Weighted clusters for the spin-1/2 Heisenberg model on the frustrated bilayer dice lattice, J = (1, 1, 1, 1)

Spins 1/2 sit on the infinite frustrated bilayer dice lattice. Its 2D cell has six sites (A1, A2, B1 to B4), and B1(−1,0) is B1 shifted by (−1,0) cells. Each cell's 27 bonds form four symmetry classes:
class 1, J₁ = 1: A1–B1, A1–B1(−1,0), A1–B1(−1,1), A1–B2, A1–B2(−1,0), A1–B2(0,−1), A2–B3, A2–B3(−1,0), A2–B3(0,−1), A2–B4, A2–B4(−1,0), A2–B4(−1,1) (in a layer, making separate nets)
class 2, J₂ = 1: B1–B4, B2–B3 (rungs, making dimers)
class 3, J₃ = 1: A1–A2 (rungs, making dimers)
class 4, J₄ = 1: A1–B3, A1–B3(−1,0), A1–B3(0,−1), A1–B4, A1–B4(−1,0), A1–B4(−1,1), A2–B1, A2–B1(−1,0), A2–B1(−1,1), A2–B2, A2–B2(−1,0), A2–B2(0,−1) (diagonals between the layers, making separate nets)
H = Σ J Sᵢ·Sⱼ counts each bond once, with ħ = 1. Bound the ground-state energy per site, e.

Bounds are rounded outwards (lower ones down, upper ones up), and a tiny safety margin can shift even round values. Gaps and percentages come from the printed numbers.

Let c₁, c₂, c₃, c₄ be the means of ⟨S·S⟩ over each class. Then e = 2c₁ + (1/3)c₂ + (1/6)c₃ + 2c₄. Adding angular momenta shows 6c₁ + 6c₄ ≥ −7/2 on a twelve-arm star, c₁ + c₂ + c₄ ≥ −3/4 on a triangle (A1, B2, B3) and c₁ + c₃ + c₄ ≥ −3/4 on a triangle (A1, A2, B3). Multiplying by 0.25, 1/3 and 1/6 and summing gives e ≥ −1.2500.

Any state bounds e from above. These repeat a unit along the given cell vectors, perhaps with commuting or disjoint gates on top, so that interval arithmetic can evaluate them on the infinite lattice.
optimized unit | repeated by | e ≤
six unentangled spins | (1,0) (0,1) | −0.875 + 10⁻⁶
six spins with 27 commuting gates exp(−iθSᶻSᶻ), one a bond, in local axes | (1,0) (0,1) | −0.9920
one 16-site and one 2-site cluster | (1,1) (1,−2) | −0.9470
one 16-site and one 2-site cluster joined by four 4-site gates | (1,1) (1,−2) | −0.9724

For Anderson's cluster bound, spread one cell's total couplings, 12 for c₁, 2 for c₂, 1 for c₃ and 12 for c₄, over the matching terms in a cluster, to make an operator W. Averaged over its symmetry copies, ⟨W⟩ = 6e in the ground state, so e ≥ λ/6 for its lowest eigenvalue λ. The weights can be tuned, and other terms added with weights that cancel over equivalent places, since neither changes that average. These are six of 48 clusters tried with tuned weights, each the best trade-off of bound and simplicity in its size range, except III, picked as a weaker contrast:
I, a class-3 bond with four of its twelve neighbours: A1, A2, B2, B2(0,−1), B3, B3(0,−1)
II, a class-2 bond with its six neighbours: B1, B4, A1, A2, A1(1,0), A2(1,0), A1(1,−1), A2(1,−1)
III, a class-1 square with four of its 24 neighbours: A1, B1, A1(1,0), B2, B3, B4, A2, A2(1,0)
IV, a class-3 bond with nine of its twelve neighbours: A1, A2, B2, B2(0,−1), B3, B3(0,−1), B1(−1,0), B1(−1,1), B4(−1,0), B4(−1,1), B1
V, A1 with twelve of its 13 neighbours: A1, B1, A2, B4, B2(−1,0), B2, B2(0,−1), B3, B3(0,−1), B1(−1,0), B1(−1,1), B4(−1,0), B4(−1,1)
VI, a class-3 bond with its twelve neighbours: A1, A2, B1, B2, B3, B4, B1(−1,0), B2(−1,0), B2(0,−1), B3(−1,0), B3(0,−1), B4(−1,0), B1(−1,1), B4(−1,1)

The table has certified lower bounds on e, with the number of free weights in brackets. The gap is from a row's best bound to the best trial state's energy, relative to that energy's magnitude, 0.9920.
cluster | sites | bonds by class | equal weights | tuned weights | added pair terms | added four-site terms | gap | seconds
I | 6 | 4+2+1+4 | −1.3751 | none free | none free | none free | 39% | <0.1
II | 8 | 6+1+3+6 | −1.2084 | none free | none free | none free | 22% | <0.1
III | 8 | 8+2+2+8 | −1.3751 | none free | none free | none free | 39% | 0.1
IV | 11 | 9+4+1+9 | −1.0973 | −1.0973 (9) | −1.0973 (21) | not run | 11% | 0.1
V | 13 | 11+5+1+11 | −1.0569 | −1.0569 (14) | −1.0569 (36) | not run | 6.5% | 0.4
VI | 14 | 12+6+1+12 | −1.0417 | none free | none free | not run | 5.0% | 0.3

Number the sites of VI from 1 to 14. Equal weights put 1 for c₁ on 1–3, 1–4, 1–7, 1–8, 1–9, 1–13, 2–5, 2–6, 2–10, 2–11, 2–12, 2–14; 1/3 for c₂ on 3–6, 4–5, 7–12, 8–10, 9–11, 13–14; 1 for c₃ on 1–2; 1 for c₄ on 1–5, 1–6, 1–10, 1–11, 1–12, 1–14, 2–3, 2–4, 2–7, 2–8, 2–9, 2–13. For total Sᶻ = 3, 4, 5, 6, 7, W's lowest levels are −6.2500, −6.2500, −6.2500, −0.2500, 6.7500, and no other sector goes below the least of them. Interval Cholesky factorization proves W ≥ −6.2501, so e ≥ −1.0417.

So −1.0417 ≤ e ≤ −0.9920, which is 0.1170 to 0.1667 below the unentangled state's −0.875. Diagonalizing 18 sites with periods (1,1) (1,−2) gives an uncertified −1.0417.
uncertified mean | optimum of cluster VI | best trial state | difference × coefficient in e
c₁ | −0.2917 | −0.2793 | 0.0248
c₂ | 0.2500 | 0.2500 | 0.0000
c₃ | 0.2500 | 0.2500 | 0.0000
c₄ | −0.2917 | −0.2793 | 0.0248
The last column adds up to 0.0496, which differs from cluster VI's gap of 0.0497 owing to rounding.

Retuning cluster V, without added terms, at other values of J₃ gives these bounds, beside its uncertified means:
J₃ | e ≥ | c₁ | c₂ | c₃ | c₄
0.25 | −1.0881 | −0.30 | 0.25 | 0.25 | −0.30
0.5 | −1.0777 | −0.30 | 0.25 | 0.25 | −0.30
0.75 | −1.0673 | −0.30 | 0.25 | 0.25 | −0.30
1.25 | −1.0465 | −0.30 | 0.25 | 0.25 | −0.30
1.5 | −1.0360 | −0.30 | 0.25 | 0.25 | −0.30
2 | −1.0152 | −0.30 | 0.25 | 0.25 | −0.30
Used as a trial state at another J₃, the original ground state has energy e + ((1/6)c₃)(J₃ − 1), which can't be below that row's bound. Since e ≤ −0.9920, J₃ = 2 gives c₃ ≥ (−1.0152 + 0.9920)/(1/6) ≥ −0.140.